Going beyond T2′ by ruling out fractions of an electron

Example 1: CuP⁺ at 5.00 Å (quartet), in 6-31G

CuP⁺, with its nuclei 5.00 Å apart along z. We keep 15 electrons in 26 localized ROHF/6-31G orbitals of the quartet, and freeze 28 core electrons. They are 6 filled, 3 half filled, 1 empty valence and 16 outer.

H is the Hamiltonian in these orbitals, defined by its integrals rounded to doubles, and E₀ is its lowest quartet energy, in this finite basis and not the continuum. Energies are in millihartree, measured from the Hartree–Fock energy, rounded to −1979.04066 hartree. Hartree–Fock means the solution that our iterations reach, which need not be the lowest. Bounds are proved, rounding errors included, and other numbers are only computed. The bounds are rounded outwards, and the windows between them come from the printed numbers, as do percentages. A solve can stop short of its optimum, usually by under 0.1 millihartree, so two solves of the same program can differ slightly.

A lower bound L comes from a semidefinite program that writes H − L as a sum of squares, plus terms that vanish at this electron number and spin. The P, Q and G conditions supply the squares O†O in which O is a sum of terms a_p a_q (P), of terms a†_p a†_q (Q), or of terms a†_p a_q and a constant (G). The T2′ condition supplies (C + u)†(C + u) + (C + v)(C + v)†, whose three-body parts cancel. Here C is a sum of cubic terms a†_p a_q a_r, and u and v are sums of single annihilators. We take the state with S_z = S, and use the terms of T2′ that change S_z by ½. The dual program minimizes the energy over one- and two-electron density matrices that give the vanishing terms a zero mean and no allowed square a negative one. No real state need have these relaxed density matrices.

An upper bound comes from a trial state, for which we try two or more choices of orbitals and starting point, suggested by a rough solve with T2′, and keep the most promising. Apart from the bound, we compute the state's second-order perturbation correction, from a random sample of its terms if there are too many to sum. After the rough solve, each solve starts near the trial state's density matrices or from an earlier solution, so a relaxed value that hardly affects the lower bound can stay too close to the trial state's.

A selected-CI trial state of about 1 million determinants in localized orbitals gives E₀ ≤ −192.0, and second-order perturbation theory would lower its energy by 0.03. P, Q and G give E₀ ≥ −240.4, so the window between the bounds is 48.4 wide. Adding T2′ gives E₀ ≥ −201.5, a window of 9.5. The rest of T2′, and the T1 condition, whose C is a sum of terms a_p a_q a_r, would together add 6.6.

To see what the relaxed density matrices of T2′ still get wrong, we recombine the orbitals into orthonormal ones that each lie on one atom. Outer orbitals lie beyond the valence shells.
number | orbital | occupation in the trial state | relaxed
1 | dxy(Cu) | 1.99 | 1.84
2 | dyz(Cu) | 1.99 | 1.84
3 | dz²(Cu) | 1.99 | 1.85
4 | dxz(Cu) | 1.99 | 1.84
5 | dx²−y²(Cu) | 1.99 | 1.84
6 | s(P) | 1.99 | 1.96
7 | pz(P) | 1.00 | 0.94
8 | px(P) | 1.00 | 0.92
9 | py(P) | 1.00 | 0.92
10 | s(Cu) | 0.00 | 0.91
11–22 | outer(Cu) | 0.06 | 0.11
23–26 | outer(P) | 0.02 | 0.02

The number N_A of electrons in any set A of these orbitals has integer eigenvalues, so (N_A − k)(N_A − k − 1) ≥ 0 for every integer k. If N_A has the mean k + f, with 0 ≤ f < 1, this says that its variance is at least f(1 − f). That is a condition on the two-electron density matrix, but P, Q, G and T2′ don't always imply it. Where it fails, we let X be the sum of the most violated of these operators, and bound H − μX, which lies below H for μ ≥ 0. The bound is concave in μ, and its slope is minus the relaxed mean of X. So the first slope limits the gain, and the best μ is where that mean changes sign. We round the largest possible gains up.

Each of up to four rounds tests one or more sets that hold all the orbitals of an atom or a fragment. Later rounds skip those that were far from violated, but always keep the tightest. Each round also runs a local search over all sets from 300 random starts, but we list and use the set that this finds only if it is violated by at least 0.01, and by 15% more than the others. We start at the μ whose largest possible gain is about 45% of the distance from the bound to the trial energy with its second-order correction, and choose up to five more from the results so far and the distance that is left.

Round 1.
set | mean and variance in the trial state | relaxed | relaxed variance − f(1 − f)
A1 = {1–5, 10–22}, on Cu | 10.001, 0.001 | 10.233, 0.011 | 0.011 − 0.233·0.767 = −0.168
Take X = (N_A1 − 10)(N_A1 − 11), whose relaxed mean is −0.168.
μ | largest possible gain | E₀ ≥ | gain | relaxed mean of N_A1 | of X
25 | 4.2 | −198.3 | 3.2 | 10.14 | −0.094
50 | 8.4 | −197.0 | 4.5 | 10.04 | −0.013
60 | 10.1 | −196.9 | 4.6 | 10.02 | 0.004
We keep μ = 60, which leaves a window of 4.9.

Round 2, keeping what we have subtracted so far.
set | mean and variance in the trial state | relaxed | relaxed variance − f(1 − f)
A1 | 10.001, 0.001 | 10.019, 0.023 | 0.023 − 0.019·0.981 = 0.004
A2 = {6–11, 15, 17, 23–26}, found by a search | 5.003, 0.005 | 5.319, 0.123 | 0.123 − 0.319·0.681 = −0.094
Take X = (N_A2 − 5)(N_A2 − 6), whose relaxed mean is −0.094.
μ | largest possible gain | E₀ ≥ | gain | relaxed mean of N_A2 | of X
23 | 2.2 | −195.0 | 1.9 | 5.23 | −0.064
46 | 4.4 | −193.7 | 3.2 | 5.16 | −0.036
81 | 7.7 | −193.3 | 3.6 | 5.03 | 0.011
63 | 6.0 | −193.3 | 3.6 | 5.07 | −0.006
We keep μ = 81, which leaves a window of 1.3.

Round 3, keeping what we have subtracted so far.
set | mean and variance in the trial state | relaxed | relaxed variance − f(1 − f)
A1 | 10.001, 0.001 | 10.003, 0.005 | 0.005 − 0.003·0.997 = 0.002
Too little violation is left in these sets to be worth another round.

So the best try gives −193.3 ≤ E₀ ≤ −192.0, and these inequalities have closed 86% of the window that T2′ left.

Example 2: CrF at 3.10 Å (sextet), in 6-31G

The definitions and methods carry over from above, with every symbol now referring to this example.

CrF, with its nuclei 3.10 Å apart along z. We keep 13 electrons in 26 localized ROHF/6-31G orbitals of the sextet, and freeze 20 core electrons. They are 4 filled, 5 half filled, 1 empty valence and 16 outer.

H is the Hamiltonian in these orbitals, defined by its integrals rounded to doubles, and E₀ is its lowest sextet energy, in this finite basis and not the continuum. Energies are in millihartree, measured from the Hartree–Fock energy, rounded to −1142.54561 hartree.

A selected-CI trial state of about 1 million determinants in localized orbitals gives E₀ ≤ −172.7, and second-order perturbation theory would lower its energy by 0.13. P, Q and G give E₀ ≥ −225.7, so the window between the bounds is 53.0 wide. Adding T2′ gives E₀ ≥ −188.9, a window of 16.2. The rest of T2′, and the T1 condition, whose C is a sum of terms a_p a_q a_r, would together add 9.3.

To see what the relaxed density matrices of T2′ still get wrong, we recombine the orbitals into orthonormal ones that each lie on one atom.
number | orbital | occupation in the trial state | relaxed
1 | s(F) | 1.99 | 1.99
2 | px(F) | 1.97 | 1.85
3 | py(F) | 1.97 | 1.85
4 | pz(F) | 1.82 | 1.82
5 | dyz(Cr) | 0.99 | 0.86
6 | dxz(Cr) | 0.99 | 0.86
7 | dxy(Cr) | 0.99 | 0.94
8 | dx²−y²(Cr) | 0.99 | 0.94
9 | s(Cr) | 0.89 | 0.94
10 | dz²(Cr) | 0.19 | 0.74
11–22 | outer(Cr) | 0.12 | 0.15
23–26 | outer(F) | 0.06 | 0.07

Round 1.
set | mean and variance in the trial state | relaxed | relaxed variance − f(1 − f)
A1 = {5–22}, on Cr | 5.181, 0.200 | 5.419, 0.193 | 0.193 − 0.419·0.581 = −0.050
A2 = {5–8, 10, 18–22}, found by a search | 4.190, 0.159 | 4.360, 0.039 | 0.039 − 0.360·0.640 = −0.191
Take X = (N_A2 − 4)(N_A2 − 5), whose relaxed mean is −0.191.
μ | largest possible gain | E₀ ≥ | gain | relaxed mean of N_A2 | of X
37 | 7.1 | −183.0 | 5.9 | 4.28 | −0.108
74 | 14.2 | −181.0 | 7.9 | 4.20 | 0.001
We keep μ = 74, which leaves a window of 8.3.

Round 2, keeping what we have subtracted so far.
set | mean and variance in the trial state | relaxed | relaxed variance − f(1 − f)
A1 | 5.181, 0.200 | 5.334, 0.216 | 0.216 − 0.334·0.666 = −0.006
A3 = {1–4, 14–17, 23–26}, found by a search | 7.877, 0.125 | 7.742, 0.150 | 0.150 − 0.742·0.258 = −0.041
Take X = (N_A3 − 7)(N_A3 − 8), whose relaxed mean is −0.041.
μ | largest possible gain | E₀ ≥ | gain | relaxed mean of N_A3 | of X
87 | 3.6 | −186.8 | −5.8 | 8.01 | 0.534
71 | 3.0 | −182.1 | −1.1 | 7.84 | 0.143
49 | 2.1 | −180.5 | 0.5 | 7.79 | 0.034
28 | 1.2 | −180.3 | 0.7 | 7.78 | 0.001
We keep μ = 28, which leaves a window of 7.6.

Round 3, keeping what we have subtracted so far.
set | mean and variance in the trial state | relaxed | relaxed variance − f(1 − f)
A1 | 5.181, 0.200 | 5.305, 0.231 | 0.231 − 0.305·0.695 = 0.019
Too little violation is left in these sets to be worth another round.

So the best try gives E₀ ≥ −180.3, and these inequalities have closed 53% of the window that T2′ left. Using T1 and the rest of T2′ instead does better, and gives −179.6 ≤ E₀ ≤ −172.7. We haven't combined the two.

Example 3: BeB⁻ at 4.40 Å (triplet), in cc-pVDZ

The definitions and methods carry over from above, with every symbol now referring to this example.

BeB⁻, with its nuclei 4.40 Å apart along z. We keep 6 electrons in 26 localized ROHF/cc-pVDZ orbitals of the triplet, and freeze 4 core electrons. They are 2 filled, 2 half filled, 4 empty valence and 18 outer.

H is the Hamiltonian in these orbitals, defined by its integrals rounded to doubles, and E₀ is its lowest triplet energy, in this finite basis and not the continuum. Energies are in millihartree, measured from the Hartree–Fock energy, rounded to −39.07405 hartree.

A selected-CI trial state of about 200,000 determinants in localized orbitals gives E₀ ≤ −125.3, and second-order perturbation theory would lower its energy by less than 0.01. P, Q and G give E₀ ≥ −151.2, so the window between the bounds is 25.9 wide. Adding T2′ gives E₀ ≥ −133.8, a window of 8.5. The rest of T2′, and the T1 condition, whose C is a sum of terms a_p a_q a_r, would together add 0.3.

To see what the relaxed density matrices of T2′ still get wrong, we recombine the orbitals into orthonormal ones that each lie on one atom.
number | orbital | occupation in the trial state | relaxed
1 | s(Be) | 1.82 | 1.78
2 | s(B) | 1.90 | 1.87
3 | px(B) | 0.98 | 0.56
4 | py(B) | 0.05 | 0.56
5 | px(Be) | 0.07 | 0.18
6 | py(Be) | 0.06 | 0.18
7 | pz(Be) | 0.27 | 0.21
8 | pz(B) | 0.72 | 0.54
9–17 | outer(Be) | 0.04 | 0.04
18–26 | outer(B) | 0.09 | 0.08

Round 1.
set | mean and variance in the trial state | relaxed | relaxed variance − f(1 − f)
A1 = {1, 5–7, 9–17}, on Be | 2.262, 0.202 | 2.386, 0.082 | 0.082 − 0.386·0.614 = −0.155
Take X = (N_A1 − 2)(N_A1 − 3), whose relaxed mean is −0.155.
μ | largest possible gain | E₀ ≥ | gain | relaxed mean of N_A1 | of X
24 | 3.8 | −130.6 | 3.2 | 2.36 | −0.110
48 | 7.5 | −128.6 | 5.2 | 2.32 | −0.047
76 | 11.8 | −128.0 | 5.8 | 2.31 | 0.012
64 | 10.0 | −128.0 | 5.8 | 2.31 | −0.014
We keep μ = 76, which leaves a window of 2.7.

Round 2, keeping what we have subtracted so far.
set | mean and variance in the trial state | relaxed | relaxed variance − f(1 − f)
A1 | 2.262, 0.202 | 2.314, 0.227 | 0.227 − 0.314·0.686 = 0.012
Too little violation is left in these sets to be worth another round.

So the best try gives −128.0 ≤ E₀ ≤ −125.3, and these inequalities have closed 68% of the window that T2′ left.